Borromean windows of AAABB and its parts, in soft-core wells

Particles move in the three-dimensional continuum at zero total momentum, with H = Σkᵢpᵢ² + gΣxᵢⱼ v(rᵢⱼ), p = −i∇ and v(r) = 4 exp(−(r/0.3)²) − exp(−r²). Here k = ħ²/2m is 1/10 for A and 1 for B, and x is 0.091 for AA, 1 for AB and 0.91 for BB. Like particles are bosons. For AAA, AAB, ABB, AAAB, AABB and AAABB, numbered as written, bound the critical g above which H has negative spectrum. Which can be bound while none of their parts is?

Bounds are rounded outwards (lower ones down, upper ones up), which can only narrow a proved window. The table's ratios come from the printed bounds, and are also rounded outwards.

Counting nodes at zero energy shows that p² + gv first binds at g₀ ∈ [3.2572, 3.2573]. So a pair binds at g₀(kᵢ + kⱼ)/x, which is in [7.158, 7.159] for AA, [3.582, 3.584] for AB and [7.158, 7.159] for BB.
If the kinetic energy T is at least Σaᵢⱼpᵢⱼ², with each pᵢⱼ conjugate to rᵢⱼ, then H ≥ 0 for g ≤ g₀ min(a/x). The naive shares (kᵢ + kⱼ)/(number of bodies − 1) drop each pair's overall motion, and Hall and Post's (kᵢ + kⱼ)(mᵢ + mⱼ)/Σm do not. Better still, take a simplex with squared edges Dᵢⱼ, put (Dⱼₗ − Dᵢₗ)/2Dᵢⱼ of each spectator's pₗ into pᵢⱼ, match T whenever pᵢ = −pⱼ and the rest vanish, and tune D until a is nearly proportional to x. Shares and their equations are exact rationals, used unrounded, and decimals of a/x are rounded down. In the other direction, a trial state has negative energy above g = ⟨T⟩/⟨−Σxv⟩.

AAA. For AA, the naive a/x = 1.098 gives 3.576, and Hall and Post's 1.465 gives 4.771.

AAB. For AA and AB, the naive a/x = (1.098, 11/20) gives 1.791, and Hall and Post's (2.093, 0.5761) gives 1.876. Edges D₁₂ = 23 and D₁₃ = 38 give p₁₂ = (p₁ − p₂)/2 and p₁₃ = (p₁ − p₃)/2 + (15/76)p₂. Matching needs
a₁₂ + 0.1832 a₁₃ ≈ 0.2
(1/4) a₁₂ + 1.4863 a₁₃ ≈ 1.1
so T ≈ 0.06649 p₁₂² + 0.7289 (p₁₃² + p₂₃²). Now a/x ≥ (0.7306, 0.7288), and nothing binds up to 2.373.

ABB. For AB and BB, the naive a/x = (11/20, 1.098) gives 1.791, and Hall and Post's (1.008, 0.3663) gives only 1.193. Edges D₁₂ = 29 and D₂₃ = 48 give p₁₂ = (p₁ − p₂)/2 + (19/58)p₃ and p₂₃ = (p₂ − p₃)/2. Matching needs
1.0297 a₁₂ + (1/4) a₂₃ ≈ 1.1
1.3698 a₁₂ + a₂₃ ≈ 2
so T ≈ 0.8730 (p₁₂² + p₁₃²) + 0.8042 p₂₃². Now a/x ≥ (0.8730, 0.8836), and nothing binds up to 2.843.

AAAB. For AA and AB, the naive a/x = (0.7326, 11/30) gives 1.194, and Hall and Post's (1.417, 0.3903) gives 1.271. Edges D₁₂ = 21 and D₁₄ = 32 give p₁₂ = (p₁ − p₂)/2 and p₁₄ = (p₁ − p₄)/2 + (11/64)(p₂ + p₃). Matching needs
(3/2) a₁₂ + 0.2153 a₁₄ ≈ 0.2
(1/2) a₁₂ + 1.9028 a₁₄ ≈ 1.1
so T ≈ 0.05232 (p₁₂² + p₁₃² + p₂₃²) + 0.5643 (p₁₄² + p₂₄² + p₃₄²). Now a/x ≥ (0.5749, 0.5643), and nothing binds up to 1.838.

AABB. For AA, AB and BB, the naive a/x = (0.7326, 11/30, 0.7326) gives 1.194, and Hall and Post's (1.998, 11/20, 0.1998) gives only 0.650. Edges D₁₂ = 59, D₁₃ = 119 and D₃₄ = 187 give p₁₂ = (p₁ − p₂)/2, p₁₃ = (p₁ − p₃)/2 + (30/119)p₂ + (2/7)p₄ and p₃₄ = (p₃ − p₄)/2. Matching needs
a₁₂ + 0.2458 a₁₃ ≈ 0.2
(1/4) a₁₂ + 1.6127 a₁₃ + (1/4) a₃₄ ≈ 1.1
(121/49) a₁₃ + a₃₄ = 2
so T ≈ 0.05523 p₁₂² + 0.5889 (p₁₃² + p₁₄² + p₂₃² + p₂₄²) + 0.5457 p₃₄². Now a/x ≥ (0.6069, 0.5889, 0.5996), and nothing binds up to 1.918.

AAABB. For AA, AB and BB, the naive a/x = (0.5494, 11/40, 0.5494) gives 0.895, and Hall and Post's (1.373, 0.3781, 0.1373) gives only 0.447. Edges D₁₂ = 29, D₁₄ = 53 and D₄₅ = 80 give p₁₂ = (p₁ − p₂)/2, p₁₄ = (p₁ − p₄)/2 + (12/53)(p₂ + p₃) + (27/106)p₅ and p₄₅ = (p₄ − p₅)/2. Matching needs
(3/2) a₁₂ + 0.2994 a₁₄ ≈ 0.2
(1/2) a₁₂ + 2.1171 a₁₄ + (1/4) a₄₅ ≈ 1.1
3.4176 a₁₄ + a₄₅ ≈ 2
so T ≈ 0.04180 (p₁₂² + p₁₃² + p₂₃²) + 0.4586 (p₁₄² + p₁₅² + p₂₄² + p₂₅² + p₃₄² + p₃₅²) + 0.4327 p₄₅². Now a/x ≥ (0.4592, 0.4586, 0.4754), and nothing binds up to 1.493.

Sums of correlated Gaussians (their number and time in brackets) give upper bounds. The last column is the critical g relative to the g at which one of the cluster's pairs first binds, so it is at most 1.
cluster | critical g ≥ | ≤, small basis | ≤, large basis | ratio
AAA | 4.771 | 5.709 (8, 0.3 s) | 5.688 (32, 3.4 s) | [0.666, 0.795]
AAB | 2.373 | 2.841 (8, 0.3 s) | 2.829 (32, 1.4 s) | [0.662, 0.790]
ABB | 2.843 | 3.366 (8, 0.2 s) | 3.334 (32, 1.3 s) | [0.793, 0.931]
AAAB | 1.838 | 2.328 (6, 0.3 s) | 2.317 (28, 5.4 s) | [0.512, 0.647]
AABB | 1.918 | 2.413 (10, 0.6 s) | 2.405 (48, 10 s) | [0.535, 0.672]
AAABB | 1.493 | 1.941 (6, 1.1 s) | 1.929 (28, 24 s) | [0.416, 0.539]
AAA is bound with no bound part for 5.688 < g ≤ 7.158. AAB is bound with no bound part for 2.829 < g ≤ 3.582. ABB is bound with no bound part for 3.334 < g ≤ 3.582. AAAB is bound with no bound part for 2.317 < g ≤ 2.373. AABB has negative spectrum before any pair does, but AAB is only excluded up to 2.373, so which of them binds first is undecided. AAABB has negative spectrum before any pair does, but AAAB is only excluded up to 1.838, so which of them binds first is undecided.